¹⁸⁵Pb in the i13/2–p3/2–f5/2–p1/2 shell model with pairing and quadrupole forces, spin 7/2

¹⁸⁵Pb is modelled as three neutrons outside an inert ¹⁸²Pb core, in the finite basis of the orbits 0i13/2, 2p3/2, 1f5/2 and 2p1/2 at ε = 0, 0.7, 1 and 1.6 MeV. They interact only through pairing of time-reversed states, with G = 0.12 MeV (so that a J = 0 pair in one orbit gains (j + ½)G), and the force −0.006 MeV·(r₁r₂/b²)² P₂(cos θ₁₂) between distinct nucleons, for oscillator orbitals of length b. Bound E, the lowest of the 17 levels with spin I = 7/2 and either parity.

Bounds are rounded outwards (lower ones down, upper ones up). Gaps come from the printed numbers.

Some diagonal elements of the interaction V, in MeV:
i13/2–i13/2, J = 0, 2, 4, 6, 8, 10, 12: −0.92, −0.07, −0.04, 0.002, 0.03, 0.04, −0.004
i13/2–p3/2, J = 5…8: −0.04, 0.02, 0.03, −0.02
i13/2–f5/2, J = 4…9: −0.05, −0.01, 0.02, 0.04, 0.02, −0.03
p3/2–p3/2, J = 0, 2: −0.29, 0.03
p3/2–f5/2, J = 1…4: −0.04, −0.002, 0.04, −0.01
f5/2–f5/2, J = 0, 2, 4: −0.42, −0.01, 0.03
Between J = 0 pairs in i13/2, p3/2, f5/2, p1/2, V ≈ [−0.92, −0.45, −0.55, −0.32; −0.45, −0.29, −0.31, −0.24; −0.55, −0.31, −0.42, −0.28; −0.32, −0.24, −0.28, −0.12].

Average over all determinants of (i13/2)³. Pair counts times means of the unrounded V are 3·(−0.003) for i13/2–i13/2. With Σε = 0, this centroid, taken without regard to spin, is −0.01.

H is the sum over 3 pairs of V + (ε₁ + ε₂)/2, whose lowest eigenvalues are at least −1.339 (J = 0⁺), −0.069 (J = 2⁺), −0.037 (J = 4⁺) and −0.005 (J = 12⁺). So E ≥ 3·(−1.339) ≥ −4.02. By Sasaki's bound one pair state holds at most (3 − 1)/2 = one pair, so filling the multiplets gives E ≥ 1·(−1.339) + 2·(−0.069) ≥ −1.48.

Minimizing ⟨H⟩ over two-body density matrices that obey necessary conditions gives a lower bound. Coupled to good angular momentum, the matrix has 67 entries, with ⟨I²⟩ = 63/4 (which fixes the spin only on average). D, Q and G require ⟨O†O⟩ ≥ 0 for O = aa, a†a† and a†a, and T1 and T2 require ⟨O†O + OO†⟩ ≥ 0 for a†a†a† and a†a†a, in blocks labelled by the rank and parity of O. Where a row's optimum clearly violates a block not yet imposed, one is named.
conditions | blocks, largest size | E ≥ | gap | violated eigenvalue | time
D | 15, 6 | −2.84 | 169% | G(5⁺): −0.093 | 20 ms
DQ | 30, 6 | −2.84 | 169% | G(5⁺): −0.093 | 40 ms
DG | 35, 9 | −1.65 | 98% | T2(9/2⁺): −0.0091 | 80 ms
DQG | 50, 9 | −1.65 | 98% | T2(9/2⁺): −0.0091 | 90 ms
+T1 | 80, 16 | −1.65 | 98% | T2(9/2⁺): −0.0091 | 0.2 s
+T2 | 115, 50 | −1.62 | 96% | – | 1 s
From above, diagonalization in the better parity sector (83 states, 30 ms) gives −0.01. Filling the multiplets did better than every row. So −1.48 ≤ E ≤ −0.01 MeV. Gaps to that upper bound are shares of 1.67 MeV, the depth of V's lowest eigenvalue.

In the trial state, the DQG certificate's squares make up its gap of 1.64 MeV (G 100%). Of its 20 G blocks, these matter most. Listed, from unrounded values, are the lowest eigenvalue at the DQ optimum, the MeV lost if the block is dropped, its squares' value in the trial state, and the main transitions in its leading square.
block | eigenvalue | loss | value | transitions
(5⁺) | −0.09 | 0.036 | 0.66 | 99% i13/2→i13/2
(3⁺) | −0.09 | 0.034 | 0.36 | 29% i13/2→i13/2, 17% p3/2→p3/2, 14% p1/2→f5/2
(9⁺) | −0.05 | 0.013 | 0.08 | 100% i13/2→i13/2
(7⁺) | −0.06 | 0.0070 | 0.24 | 100% i13/2→i13/2

The orbits' occupations (uncertified), and the number of pairs in the fullest J = 0 state:
optimum | i13/2 | p3/2 | f5/2 | p1/2 | pairs
DQ | 2.33 | 0.29 | 0.30 | 0.07 | 2.15
DQG | 2.67 | 0.15 | 0.15 | 0.03 | 1.39
+T1 | 2.67 | 0.15 | 0.15 | 0.03 | 1.39
+T2 | 2.68 | 0.15 | 0.15 | 0.03 | 1.36
diagonalization | 3.00 | 0 | 0 | 0 | 0

The lowest level of each of these spins, with the same H, has these two lower bounds and upper bound:
I | DQG | +T2 | E ≤
1/2 | −1.69 | −1.68 | 0.42
3/2 | −1.68 | −1.67 | −0.43
5/2 | −1.67 | −1.65 | −0.14
7/2 | −1.65 | −1.62 | −0.01
9/2 | −1.63 | −1.58 | 0.00
11/2 | −1.60 | −1.52 | −0.10
13/2 | −1.55 | −1.46 | −1.02
These figures can't order I = 1/2, 3/2, 5/2, 7/2, 9/2 or 11/2 against I = 13/2. A mixture of the I = 3/2 and 13/2 trial states has the same ⟨I²⟩ as I = 7/2 and an energy of at most −0.58, so no further positivity condition could lift that spin's bound above that energy.